Spectral gap of a quantum graph with ten vertices and 18 wires

The wires are AH, CD, DF, IJ of length 1; AE, AI, BC, CG, DG, FG, FH of length 2; AB, EH, GI of length 3; BE, CE, EF, GH of length 4. The Hamiltonian is −d²/dx², with ψ continuous and outgoing slopes that add up to zero at each vertex, so λ₁ = 0. Bound the gap λ₂. Then enclose the next levels.

Bounds are rounded outwards (lower ones down, upper ones up). Percentages and ratios come from the printed bounds.

Cutting IJ disconnects the graph, so rearrangement compares it only with an interval of the same length 43 (Nicaise): λ₂ ≥ π²/1849 ≥ 0.00533.

From above, take ψ linear on each wire, with A = −1, B = −8, C = 0, D = 3, E = −7, F = 2, G = 7, H = 0, I = 11, J = 12.

wire | ℓ | ∫ψ′² | ∫ψ | ∫ψ²
AB | 3 | 49/3 | −27/2 | 73
AE | 2 | 18 | −8 | 38
AH | 1 | 1 | −1/2 | 1/3
AI | 2 | 72 | 10 | 74
BC | 2 | 32 | −8 | 128/3
BE | 4 | 1/4 | −30 | 676/3
CD | 1 | 9 | 3/2 | 3
CE | 4 | 49/4 | −14 | 196/3
CG | 2 | 49/2 | 7 | 98/3
DF | 1 | 1 | 5/2 | 19/3
DG | 2 | 8 | 10 | 158/3
EF | 4 | 81/4 | −10 | 52
EH | 3 | 49/3 | −21/2 | 49
FG | 2 | 25/2 | 9 | 134/3
FH | 2 | 2 | 2 | 8/3
GH | 4 | 49/4 | 14 | 196/3
GI | 3 | 16/3 | 27 | 247
IJ | 1 | 1 | 23/2 | 397/3
all | 43 | 264 | 0 | 3619/3

Its mean is zero, so λ₂ ≤ 264/(3619/3) = 72/329 ≤ 0.2189.

On all such functions, ∫ψ′² − 0.21∫ψ² has the diagonal (1.773, 0.4533, 1.62, 2.22, 0.3933, 1.62, 1.173, 1.383, 1.413, 0.93) and the off-diagonals −1.035 for ℓ = 1, −0.57 for ℓ = 2, −0.4383 for ℓ = 3 and −0.39 for ℓ = 4. Of its pivots 1.77, 0.345, 0.678, 0.641, −8.81, 1.35, 0.377, 1.32, 1.22, 0.049, one is negative, so these functions' gap exceeds 0.21. The rest of a general ψ vanishes at the vertices, adds its energy without a cross term, and costs at least π²/16. By Cauchy–Schwarz, 1/λ₂ ≤ 1/0.21 + 16/π², so λ₂ ≥ 0.1566. Dividing the wires into equal elements, the same two arguments give:

length | nodes | lower | upper | width/upper | time
1 | 35 | 0.1856 | 0.1892 | 1.9% | 3 ms
1/2 | 78 | 0.18610 | 0.18699 | 0.48% | 8 ms
1/4 | 164 | 0.18622 | 0.18645 | 0.12% | 20 ms
1/8 | 336 | 0.186253 | 0.186309 | 0.030% | 0.1 s

On a wire of length ℓ, a solution of energy k² is fixed by its end values, which allows an exact count. The number of levels below k² is Σ⌊kℓ/π⌋ plus the number of negative Gaussian pivots of the vertex matrix with diagonal Σ cot kℓ and off-diagonals −1/sin kℓ.

Here every kℓ is below π, so only the pivots count.

k | pivots, A to J | count
0.43158 | 4.17, 0.723, 1.33, 0.898, −54.2, 3.05, 0.679, 2.96, 2.63, 5.6×10⁻⁵ | 1
0.43159 | 4.17, 0.722, 1.33, 0.896, −54.3, 3.05, 0.679, 2.95, 2.63, −0.00020 | 2

The count alone gives 0.1862612 ≤ λ₂ ≤ 0.1862700, and its lower bound is 35 times the first one.

The same count encloses the next levels, here beside Friedlander's lower bound (nπ/86)² and the levels ((n − 1)π/43)² of an interval, which are no bound in general.

n | Friedlander | interval | lower | upper
3 | 0.0120 | 0.0214 | 0.2368 | 0.2369
4 | 0.0213 | 0.0480 | 0.2893 | 0.2894
5 | 0.0333 | 0.0854 | 0.3746 | 0.3747
6 | 0.0480 | 0.133 | 0.4643 | 0.4644
7 | 0.0653 | 0.192 | 0.5629 | 0.5630
8 | 0.0854 | 0.262 | 0.7928 | 0.7929
9 | 0.108 | 0.342 | 0.8717 | 0.8718
10 | 0.133 | 0.432 | 1.010 | 1.012
11 | 0.161 | 0.534 | 1.140 | 1.141
12 | 0.192 | 0.646 | 1.419 | 1.421